The ⁴K terms of f⁹ with contact repulsion: a test of Hund's first rule by pair counting

Nine spin-½ fermions occupy the 14 states of one l = 3 shell, without spin–orbit coupling. With n_λ the number of pairs of orbital angular momentum λ,
H = 100 n₀ + 27 n₂ + 18 n₄ + 23 n₆,
scaled and rounded from a contact repulsion. Bound E, the lowest of the two ⁴K terms, and compare it with the term that Hund's rules pick.

Bounds are rounded outwards (lower ones down, upper ones up), and the distance to Hund's term up. Gaps and percentages come from the printed numbers.

Hund's term ⁶H occurs once and contains the determinant with m = 3, …, −3 up and m = 3, 2 down. That has n₀ = 2/7, n₁ = 27/7, n₂ = 10/7, n₃ = 9, n₄ = 18/7, n₅ = 106/7 and n₆ = 26/7, so E(⁶H) ≈ 198.86.

Minimizing ⟨H⟩ over mean n_λ ≥ 0, under conditions that every state obeys, bounds E from below. Of the 36 pairs, spin 3/2 makes Y = n₁ + n₃ + n₅ = S(S + 1)/2 + 3·9·7/8 = 51/2 triplets. L = 7 fixes X = 2 n₁ + 6 n₂ + 12 n₃ + 20 n₄ + 30 n₅ + 42 n₆ at 56 + 9·7·12 = 812. So E ≥ 189.0, at n₃ = 163/18, n₄ = 21/2 and n₅ = 148/9. The squares of the charge and spin multipoles of rank k ≤ 6 can't be negative: G_k = 9 + 2 Σ R_k n_λ ≥ 0 and G′_k = 27 + 2 (Σ_(λ odd) − 3 Σ_(λ even)) R_k n_λ ≥ 0, with the 6j symbol R_k = 7(−1)^λ{3 3 λ; 3 3 k}. The five holes form pairs too. In a channel of w = 2λ + 1 (singlet) or 3(2λ + 1) (triplet) states, reordering the operators counts h_λ = n_λ + w(1 − 2·9/14) ≥ 0 of them, so n₀ ≥ 2/7, n₁ ≥ 18/7, n₂ ≥ 10/7, n₃ ≥ 6, n₄ ≥ 18/7, n₅ ≥ 66/7 and n₆ ≥ 26/7. With v particles unpaired (the seniority), the quasi-spin Casimir gives n₀ = (9 − v)(7 − v)/28. Only v = 5 occurs here, so n₀ = 2/7.

Each step imposes the violated condition that raises the bound most. Only the closest runners-up are named, and bounds come from the unrounded minima.
1. Imposing n₀ ≥ 2/7 gives E ≥ 212.4, at n₀ = 2/7, n₃ = 367/42, n₄ = 143/14 and n₅ = 352/21. In its place, n₆ ≥ 26/7 would give 207.5, G′₄ (which was −15) would give 207.0 and n₂ ≥ 10/7 would give 201.8.
2. G′₄ = 27 − (198 n₀ − 11 n₁ − 99 n₂ + 11 n₃ + 97 n₄ + 17 n₅ + 9 n₆)/33 is −114/7 there. Imposing G′₄ ≥ 0 gives E ≥ 232.0, at n₀ = 2/7, n₁ ≈ 8.71, n₄ ≈ 6.28, n₅ ≈ 16.79 and n₆ ≈ 3.93. In its place, n₆ ≥ 26/7 would give 231.0, n₂ ≥ 10/7 would give 225.2 and G₂ (which was −18) would give 224.4.
3. G₃ = 9 − (6 n₀ + 3 n₁ − n₂ − 3 n₃ − n₄ + 3 n₅ − n₆)/3 is −13.7 there. Imposing G₃ ≥ 0 gives E ≥ 235.8, at n₀ = 2/7, n₁ = 49/10, n₃ = 41/6, n₄ ≈ 5.54, n₅ = 413/30 and n₆ ≈ 4.68. In its place, n₃ ≥ 6 would give 235.3.
4. Imposing n₂ ≥ 10/7 gives E ≥ 236.8, at n₀ = 2/7, n₁ = 163/70, n₂ = 10/7, n₃ = 41/6, n₄ = 453/70, n₅ ≈ 16.34 and n₆ = 81/35.
5. G₂ = 9 + (60 n₀ + 45 n₁ + 19 n₂ − 10 n₃ − 30 n₄ − 25 n₅ + 25 n₆)/30 is −6.47 there. Imposing G₂ ≥ 0 gives E ≥ 245.6, at n₀ = 2/7, n₁ = 26/7, n₂ = 10/7, n₃ = 41/6, n₄ ≈ 4.71, n₅ = 314/21 and n₆ = 314/77. In its place, n₆ ≥ 26/7 would give 243.8.
Now all 19 hold. The linear program's multipliers give a certificate, in which no term after the first is negative in this sector. Using Σ n_λ = 36,
H = 18917/77 + (1799/22) h₀ + (15/22) G₃ + (92/11) h₂ + (15/11) G₂ − (203/11) (Y − 51/2) + (5/44) (X − 812) ≥ 18917/77.

The best ⁴K vector in 4 determinants, with n_λ ≈ 0.29, 3.45, 1.45, 8.33, 3.79, 13.72, 4.98, gives E ≤ 250.4. Its excess of 4.8 over 245.6 comes from the certificate's terms (multiplier times value in the unrounded state), led by (15/11)·1.82 for G₂ (52%), (15/22)·3.00 for G₃ (43%) and (92/11)·0.0194 for h₂ (3%). The other 2% is rounding. The linear program (2 ms) leaves a gap of 9.3% of 51.6, that vector's distance to ⁶H. For O cubic in the fermion operators, O†O + OO† ≥ 0 has no three-body part. These T1 and T2 conditions (0.1 s) raise the bound to 248.7 (gap 3.3%).
So 49.8 ≤ E − E(⁶H) ≤ 51.6, with the lower bound from the run with T1 and T2, whose own certificate isn't printed. The ⁴K terms obey Hund's first rule, as is proved from step 1 on.

Lower and upper bounds on the lowest term of each of these types, measured from ⁶H:
term | how many | linear program | + T1, T2 | at most
⁴P | 2 | 44.9 | 44.9 | 49.4
⁴D | 3 | 44.9 | 44.9 | 50.3
⁴F | 4 | 44.9 | 45.5 | 47.9
⁴G | 4 | 44.9 | 46.3 | 51.3
⁴H | 3 | 44.9 | 47.2 | 51.0
⁴I | 3 | 45.1 | 48.4 | 51.8
⁴K | 2 | 46.7 | 49.8 | 51.6
⁴L | 1 | 48.5 | 51.4 | 56.5
⁴M | 1 | 50.6 | 53.2 | 54.2